Ground-state bootstrap of an anharmonic well in a magnetic field

A spinless particle of unit mass and charge moves in ℝ², with ħ = 1, in a uniform field B = 0.5 across the plane. H = ½(p − A)² + V, with A = ½B(−y, x) and
  V = −(x² + y²) + (x² + y²)² − 0.5x²y² − (x³ − 3xy²).
Bound the ground energy E₀ on both sides.

Bounds, including those on V and trial energies, are rounded outwards (lower ones down, upper ones up). Widths, growth factors and percentages come from the printed numbers, and keep two significant digits.

Expanded,
  H = 0.5p_x² + 0.5p_y² − 0.25xp_y + 0.25yp_x + x⁴ + 1.5x²y² + y⁴ − x³ + 3xy² − 0.96875x² − 0.96875y².
Means are averaged over the symmetry y → −y with complex conjugation. The equations of motion are
  i[H, x] = p_x + 0.25y
  i[H, y] = p_y − 0.25x
  i[H, p_x] = 0.25p_y − 4x³ − 3xy² + 3x² − 3y² + 1.9375x
  i[H, p_y] = −0.25p_x − 3x²y − 4y³ − 6xy + 1.9375y
and stationarity gives
  O = y: ⟨p_y⟩ − 0.25⟨x⟩ = 0
  O = p_x: (4⟨p_y⟩ − 64⟨x³⟩ − 48⟨xy²⟩ + 48⟨x²⟩ − 48⟨y²⟩ + 31⟨x⟩)/16 = 0
  O = xy: ⟨xp_y⟩ + ⟨yp_x⟩ − 0.25⟨x²⟩ + 0.25⟨y²⟩ = 0
  O = xp_x: (16⟨p_x²⟩ + 4⟨xp_y⟩ + 4⟨yp_x⟩ − 64⟨x⁴⟩ − 48⟨x²y²⟩ + 48⟨x³⟩ − 48⟨xy²⟩ + 31⟨x²⟩)/16 = 0
  O = yp_y: (16⟨p_y²⟩ − 4⟨xp_y⟩ − 4⟨yp_x⟩ − 48⟨x²y²⟩ − 64⟨y⁴⟩ − 96⟨xy²⟩ + 31⟨y²⟩)/16 = 0
No operator lowers the ground energy, so ⟨O†[H, O]⟩ ≥ 0:
  O = x − iy: −⟨xp_y⟩ + ⟨yp_x⟩ + 0.25⟨x²⟩ + 0.25⟨y²⟩ + 1 ≥ 0
  O = p_x + ip_y: (−4⟨p_x²⟩ − 4⟨p_y²⟩ + 64⟨x³p_y⟩ − 48⟨x²yp_x⟩ + 48⟨xy²p_y⟩ − 64⟨y³p_x⟩ − 48⟨x²p_y⟩ − 96⟨xyp_x⟩ + 48⟨y²p_y⟩ − 31⟨xp_y⟩ + 31⟨yp_x⟩ + 120⟨x²⟩ + 120⟨y²⟩ − 31)/16 ≥ 0
  O = p_x − ip_y: (4⟨p_x²⟩ + 4⟨p_y²⟩ − 64⟨x³p_y⟩ + 48⟨x²yp_x⟩ − 48⟨xy²p_y⟩ + 64⟨y³p_x⟩ + 48⟨x²p_y⟩ + 96⟨xyp_x⟩ − 48⟨y²p_y⟩ + 31⟨xp_y⟩ − 31⟨yp_x⟩ + 120⟨x²⟩ + 120⟨y²⟩ − 31)/16 ≥ 0
  O = p_x − ix: (−32⟨p_x²⟩ + 8⟨xp_y⟩ − 8⟨yp_x⟩ − 128⟨x⁴⟩ − 96⟨x²y²⟩ + 96⟨x³⟩ − 96⟨xy²⟩ + 254⟨x²⟩ + 48⟨y²⟩ − 96⟨x⟩ − 15)/32 ≥ 0
  O = p_y − iy: (−32⟨p_y²⟩ + 8⟨xp_y⟩ − 8⟨yp_x⟩ − 96⟨x²y²⟩ − 128⟨y⁴⟩ − 192⟨xy²⟩ + 48⟨x²⟩ + 254⟨y²⟩ + 96⟨x⟩ − 15)/32 ≥ 0
Products of x and p are Weyl-ordered.

The lowest Landau level and V ≥ −1.312, which a sum of squares proves, give E₀ ≥ −1.062. With mixed moments, H equals −0.1 + v†Gv, where the positive pivots of G's Gaussian elimination show that it is a sum of squares:
  v = (p_y, ip_x, y², ixy, x², iy, x, 1), G = [0.5, −0.09, 0, −0.66, 0, −0.65, −0.125, 0; −0.09, 0.5, 0.42, 0, −0.4, 0.125, 0.67, 0; 0, 0.42, 1, −0.11, 0.28, 0, 0.62, −0.92; −0.66, 0, −0.11, 0.94, 0.1, 0.88, 0, 0; 0, −0.4, 0.28, 0.1, 1, 0, −0.5, −0.95; −0.65, 0.125, 0, 0.88, 0, 0.87125, 0.17, 0; −0.125, 0.67, 0.62, 0, −0.5, 0.17, 0.93125, −0.07; 0, 0, −0.92, 0, −0.95, 0, −0.07, 1.42], pivots ≈ 0.50, 0.48, 0.64, 0.040, 0.048, 0.010, 0.017, 0.050
So E₀ ≥ −0.1.

By themselves, squares O†O with O above weight 2 add nothing, since their leading terms can't cancel. They count in the rows that impose both ⟨O†O⟩ ≥ 0 and ⟨O†[H, O]⟩ ≥ 0. The weights are 1 for x and y and 2 for each momentum. The table has the least and greatest ⟨H⟩ that the constraints allow, for all O up to a weight, from exactly checked semidefinite duals. The width between them is relative to E₀ − min V ≈ 2.05.

constraints | free moments | lower | upper | width | seconds
squares only | 16 | −0.02 | none | — | 0.02
both, weight 2 | 13 | −0.02 | 1.41 | 0.70 | 0.05
both, weight 3 | 27 | 0.693 | 1.07 | 0.18 | 0.1
both, weight 4 | 43 | 0.73997 | 0.784 | 0.021 | 0.6
both, weight 5 | 70 | 0.7404691 | 0.74067 | 9.8×10⁻⁵ | 3
both, weight 6 | 99 | 0.74047346 | 0.7404747 | 6.0×10⁻⁷ | 12

A trial state with 46 oscillator states a mode gives E₀ ≤ 0.74047352. With constraints left out at weight 5, each bound's distance from the opposite end of the best interval, [0.74047346, 0.74047352], grows by the factor in brackets:

restriction | lower | upper
momenta appear in no product | 0.704 (×8300) | 1.20 (×2300)
no product of two momenta | 0.73996 (×120) | 0.794 (×270)
no O above weight 2 mixes variables | 0.714 (×6000) | 0.98 (×1200)
⟨O†[H, O]⟩ ≥ 0 only to weight 4, stationarity kept | 0.73997 (×110) | 0.784 (×220)
⟨O†O⟩ only to weight 4 | 0.740405 (×16) | 0.7479 (×38)

With ⟨H⟩ at most the trial state's energy, the constraints bound other means, beside uncertified values.

mean of | certified at weight 5 | an optimum with squares only
L = xp_y − yp_x | [0.02637, 0.02640] | 0.18
x² + y² | [0.78607, 0.78613] | 1.45
x | [−0.03283, −0.03276] | −0.031
x² − y² | [−0.01993, −0.01987] | −0.0065
(x² + y²)² | [1.10396, 1.10406] | 2.10

The trial states (x + iy)ᵐ exp(−(x² + y²)/4v) have energies
  m = 0: 0.25/v − 1.9375v + 7.5v² ≤ 0.927 at v = 0.31
  m = 1: 0.5/v − 0.25 − 3.875v + 22.5v² ≤ 2.187 at v = 0.26
At B = 0, weight 5 and a trial state put the ground energy in [0.719109, 0.719115], so the diamagnetic shift is in [0.02135846, 0.02136452]. Keeping the zero-field state adds B²⟨x² + y²⟩/8 ≈ 0.02473, which is 16% above the shift's upper bound. In other fields, at weight 5:

B | E₀ | ⟨xp_y − yp_x⟩
0.25 | [0.72446, 0.72474] | [0.0131, 0.0132]
0.75 | [0.76691, 0.76706] | [0.0397, 0.0399]
1 | [0.80346, 0.80358] | [0.0535, 0.0536]